Two-electron density-matrix bounds for HOSi⁻ with Si–O at 3 Å, (10e, 8o)

The model geometry is Cs, with these bond lengths in Å: Si–O 1.77; O–H 0.96. Angle: H–O–Si 104°. From there Si–O is set to 3 Å, the pieces moving rigidly. H is the Coulomb Hamiltonian of 10 electrons in the 8 natural orbitals of a ¹A′ CASSCF/cc-pVDZ solution, with 7 inner orbitals (6 a′, 1 a″) kept full. This finite model is defined by its integrals in double precision, and its lower bounds say nothing about the continuum.

Orbitals (Cs labels; main atomic weights; outer means beyond the valence shells):
1 (a′): Si 3s
2 (a′): on O; O 2s 85%, O 2p 10%
3 (a″): O 2pπ
4 (a′): σ(O–H); O 2p 64%, H 1s 33%
5 (a′): σ(Si–O); O 2p 80%, Si 3p 17%
6 (a′): σ*(Si–O); Si 3p 55%, O 2p 15%, non-valence 28%
7 (a′): σ*(O–H); H 1s 56%, O 2p 25%, non-valence 11%
8 (a″): outer O p

The determinant Φ with occupations |22222000⟩ lies at −364.1794 hartree. E is H's lowest singlet eigenvalue, in millihartree (mEh) from there, and −E will be called the correlation energy. How closely does each positivity condition bound E, and what does it forbid?

Energy bounds are rounded outwards (lower ones down, upper ones up). The gaps and percentages that follow come from the printed numbers, and are rounded down where marked ≥.

⟨H⟩ is linear in the one- and two-electron density matrices (the moments), so its minimum under conditions that every state obeys is a lower bound, here certified in interval arithmetic. The minimizing moments are called the optimum. With annihilators a, occupations n = a†a and their total N, ⟨B†B⟩ ≥ 0 for any linear combination B of monomials aa (D), a†a† (Q) or a†a (G). For aaa (T1) or a†aa (T2), the three-electron terms cancel in ⟨B†B + BB†⟩ ≥ 0. The moments are spin-invariant, and obey the sum rules ⟨X(N − 10)⟩ = ⟨XS_z⟩ = 0 for X = 1 or a†a. So the 10 electrons form 15 singlet and 30 triplet pairs, and the 6 holes 6 and 9. The 616 distinct moments fill blocks of these sizes.
operators | A′ | A″
D, Q, spin 0 | 24 | 12
D, Q, spin 1 | 16 | 12
G, spin 0 | 40 | 24
G, spin 1 | 40 | 24
T1, spin 1/2 | 94 | 74
T1, spin 3/2 | 26 | 30
T2, spin 1/2 | 288 | 224
T2, spin 3/2 | 120 | 104

H couples Φ by V = 175 mEh to a function with occupations |22220200⟩ that lies Δ = 978 above it, so those two alone reach about Δ/2 − √(V² + Δ²/4) = −30. Full CI (616 ¹A′ functions) gives a state Ψ with the leading weights |22222000⟩ 0.949, |22220200⟩ 0.018, |22202020⟩ 0.0076, |22121101⟩ 0.0074, |22211110⟩ 0.0065, |22112011⟩ 0.0047 and occupations 1.999, 1.999, 1.980, 1.972, 1.947, 0.054, 0.030, 0.020. Ψ proves E ≤ −108.637 and is numerically exact, so a lower bound's gap to that is its own slack. Among cheaper upper bounds, CISD (76 functions) gives −103.2, CISDT (242 functions) gives −103.6 and CISDTQ (471 functions) gives −108.560.

In the ladder, Pauli caps each spin orbital at one electron. An eigenvalue is the least value of a condition's mean square over B with coefficients of norm 1, and the last column has those below −10⁻⁵ of the next two conditions, at each optimum.
conditions | E ≥ | gap | gap over −E | seconds | eigenvalues
D | −8977 | 8868.363 | 8163% | 0.2 | Q −4.0, G −20
D+Pauli | −5629 | 5520.363 | 5081% | 0.2 | Q −1.0, G −6.9
DQ | −608 | 499.363 | 460% | 0.3 | G −1.0, T1 −0.22
DG | −127.65 | 19.013 | 18% | 0.4 | Q −0.037, T1 −0.029
DQG | −113.71 | 5.073 | 4.7% | 0.4 | T1 −0.0023, T2 −0.0041
DQG+T1 | −111.86 | 3.223 | 3.0% | 1.0 | T2 −0.0017
DQG+T2 | −109.010 | 0.373 | 0.34% | 6.2 | –
DQG+T1+T2 | −109.010 | 0.373 | 0.34% | 5.4 | –

D alone lets orbital 1 [Si 3s] hold 4.96 electrons, and Pauli closes 38% of the D gap.

The D+Pauli optimum violates Q, for example on orbital 1 [Si 3s]. For B = a†₁↑a†₁↓, B†B = (1−n₁↑)(1−n₁↓) = 1 − n₁↑ − n₁↓ + n₁↑n₁↓ has the rounded mean 0.000 in Ψ, but −0.989 in that optimum. In all, Q closes 91% of the D+Pauli gap. Imposing this inequality alone gives E ≥ −5113, or 10% of the gain from Q.

The DQ optimum violates G, for example on orbitals 3 [O 2pπ], 4 [σ(O–H)], 5 [σ(Si–O)], 6 [σ*(Si–O)], 7 [σ*(O–H)] and 8 [outer O p]. Take B₁ = a†₈↓a₃↓, B₂ = a†₆↓a₅↓ and B₃ = a†₄↑a₇↑.
rounded mean of | Ψ | DQ
B₁†B₁ = n₃↓(1−n₈↓) = n₃↓ − n₃↓n₈↓ | 0.989 | 0.903
B₂†B₂ = n₅↓(1−n₆↓) = n₅↓ − n₅↓n₆↓ | 0.972 | 0.902
B₃†B₃ = (1−n₄↑)n₇↑ = n₇↑ − n₄↑n₇↑ | 0.014 | 0.096
B₁†B₂ = a†₃↓a₈↓a†₆↓a₅↓ = −a†₃↓a†₆↓a₈↓a₅↓ | −0.012 | −0.001
B₁†B₃ = a†₃↓a₈↓a†₄↑a₇↑ = −a†₃↓a†₄↑a₈↓a₇↑ | 0.040 | 0.297
B₂†B₃ = a†₅↓a₆↓a†₄↑a₇↑ = −a†₄↑a†₅↓a₇↑a₆↓ | −0.047 | −0.300
For B = B₁ − B₂ − 3B₃, the last column gives ⟨B†B⟩ = 0.903 + 0.902 + 9×0.096 + 2×0.001 − 6×0.297 − 6×0.300 = −0.911, against 1.589 in Ψ. In all, G closes 99% of the DQ gap. Imposing this 3×3 block alone gives E ≥ −579, or 5.9% of the gain from G. All of G on these 6 orbitals gives E ≥ −119.79, or 99% of that gain.

The DG optimum violates Q, for example on orbitals 2 [on O], 5 [σ(Si–O)] and 6 [σ*(Si–O)]. Take B₁ = a†₆↑a†₆↓, B₂ = a†₅↑a†₅↓ and B₃ = a†₂↑a†₂↓.
rounded mean of | Ψ | DG
B₁†B₁ = (1−n₆↑)(1−n₆↓) = 1 − n₆↑ − n₆↓ + n₆↑n₆↓ | 0.966 | 0.960
B₂†B₂ = (1−n₅↑)(1−n₅↓) = 1 − n₅↑ − n₅↓ + n₅↑n₅↓ | 0.019 | 0.024
B₃†B₃ = (1−n₂↑)(1−n₂↓) = 1 − n₂↑ − n₂↓ + n₂↑n₂↓ | 0.001 | 0.003
B₁†B₂ = a₆↓a₆↑a†₅↑a†₅↓ = a†₅↑a†₅↓a₆↓a₆↑ | −0.135 | −0.151
B₁†B₃ = a₆↓a₆↑a†₂↑a†₂↓ = a†₂↑a†₂↓a₆↓a₆↑ | −0.014 | −0.061
B₂†B₃ = a₅↓a₅↑a†₂↑a†₂↓ = a†₂↑a†₂↓a₅↓a₅↑ | 0.002 | −0.004
For B = B₁ + 4B₂ + 4B₃, the last column gives ⟨B†B⟩ = 0.960 + 16×0.024 + 16×0.003 − 8×0.151 − 8×0.061 − 32×0.004 = −0.432, against 0.158 in Ψ. In all, Q closes 73% of the DG gap. Imposing this 3×3 block alone gives E ≥ −126.32, or 9.5% of the gain from Q. All of Q on these 3 orbitals gives E ≥ −124.88, or 20% of that gain.

The DQG optimum violates T1, for example on orbitals 4 [σ(O–H)], 5 [σ(Si–O)], 6 [σ*(Si–O)] and 7 [σ*(O–H)]. Take B₁ = a₆↑a₄↓a₄↑ and B₂ = a₇↑a₅↓a₄↑ (braces are anticommutators).
rounded mean of | Ψ | DQG
{B₁†, B₁} = n₄↑n₄↓n₆↑ + (1−n₄↑)(1−n₄↓)(1−n₆↑) = 1 − n₄↑ − n₄↓ − n₆↑ + n₄↑n₄↓ + n₄↑n₆↑ + n₄↓n₆↑ | 0.0308 | 0.0350
{B₂†, B₂} = n₄↑n₅↓n₇↑ + (1−n₄↑)(1−n₅↓)(1−n₇↑) | 0.0011 | −0.0001
{B₁†, B₂} = [n₄↑ + (1−n₄↑)]a†₄↓a†₆↑a₇↑a₅↓ = a†₄↓a†₆↑a₇↑a₅↓ | −0.0035 | −0.0053
The last column's −0.0001 for B₂ is already impossible, and the cross term makes it worse. For B = B₁ + 4B₂, ⟨B†B + BB†⟩ = 0.0350 − 16×0.0001 − 8×0.0053 = −0.0090, against 0.0204 in Ψ. In all, T1 closes 36% of the DQG gap. Imposing this 2×2 block alone gives E ≥ −113.68, or 1.6% of the gain from T1. All of T1 on these 4 orbitals gives E ≥ −113.37, or 18% of that gain.

The DQG optimum violates T2, for example on orbitals 4 [σ(O–H)], 5 [σ(Si–O)], 6 [σ*(Si–O)] and 7 [σ*(O–H)]. Take B₁ = a†₅↓a₄↓a₄↑ and B₂ = a†₆↑a₇↑a₄↑.
rounded mean of | Ψ | DQG
{B₁†, B₁} = n₄↑n₄↓(1−n₅↓) + (1−n₄↑)(1−n₄↓)n₅↓ = n₅↓ + n₄↑n₄↓ − n₄↑n₅↓ − n₄↓n₅↓ | 0.0303 | 0.0335
{B₂†, B₂} = n₄↑(1−n₆↑)n₇↑ + (1−n₄↑)n₆↑(1−n₇↑) | 0.0012 | −0.0001
{B₁†, B₂} = [n₄↑ + (1−n₄↑)]a†₄↓a†₆↑a₇↑a₅↓ = a†₄↓a†₆↑a₇↑a₅↓ | −0.0035 | −0.0053
The last column's −0.0001 for B₂ is already impossible, and the cross term makes it worse. For B = B₁ + 4B₂, ⟨B†B + BB†⟩ = 0.0335 − 16×0.0001 − 8×0.0053 = −0.0105, against 0.0215 in Ψ. In all, T2 closes 93% of the DQG gap. Imposing this 2×2 block alone gives E ≥ −113.66, or 1.1% of the gain from T2. All of T2 on these 4 orbitals gives E ≥ −113.12, or 13% of that gain.

The DQG+T1 optimum violates T2, for example on orbitals 1 [Si 3s] and 3 [O 2pπ]. For B = a†₁↓a₃↑a₁↑, {B†, B} = n₁↑(1−n₁↓)n₃↑ + (1−n₁↑)n₁↓(1−n₃↑) = n₁↓ − n₁↑n₁↓ + n₁↑n₃↑ − n₁↓n₃↑ has the rounded mean 0.0000 in Ψ, but −0.0002 in that optimum. In all, T2 closes 88% of the DQG+T1 gap. Imposing this inequality alone gives E ≥ −111.84, or 0.7% of the gain from T2. All of T2 on these 2 orbitals gives E ≥ −111.84, or 0.7% of that gain.

The optima's moments, here and above, are uncertified. In this selection, n with no arrow counts both spins, and S is an orbital's spin.
rounded mean of | Ψ | DQG+T1+T2 | DQG+T1 | DQG | DQ
n₁ | 1.999 | 1.999 | 1.999 | 1.999 | 1.999
n₂ | 1.999 | 1.999 | 1.998 | 1.998 | 1.999
n₃ | 1.980 | 1.979 | 1.977 | 1.978 | 1.807
n₄ | 1.972 | 1.971 | 1.970 | 1.969 | 1.807
n₅ | 1.947 | 1.946 | 1.945 | 1.942 | 1.806
n₆ | 0.054 | 0.055 | 0.058 | 0.061 | 0.196
n₇ | 0.030 | 0.030 | 0.032 | 0.032 | 0.194
n₈ | 0.020 | 0.020 | 0.021 | 0.021 | 0.193
a†₆↑a†₆↓a₅↓a₅↑ | −0.135 | −0.136 | −0.139 | −0.145 | −0.289
a†₇↑a†₇↓a₄↓a₄↑ | −0.089 | −0.090 | −0.093 | −0.099 | −0.284
a†₈↑a†₈↓a₃↓a₃↑ | −0.058 | −0.058 | −0.060 | −0.063 | −0.294
S₅·S₆ | −0.010 | −0.009 | −0.010 | −0.009 | −0.002
S₃·S₈ | −0.009 | −0.009 | −0.009 | −0.009 | −0.001

So −109.010 ≤ E ≤ −108.637. CISD provably holds at least 103.2/113.71 ≥ 90.7% of the correlation energy by DQG, and 103.2/109.010 ≥ 94.6% by DQG+T1+T2.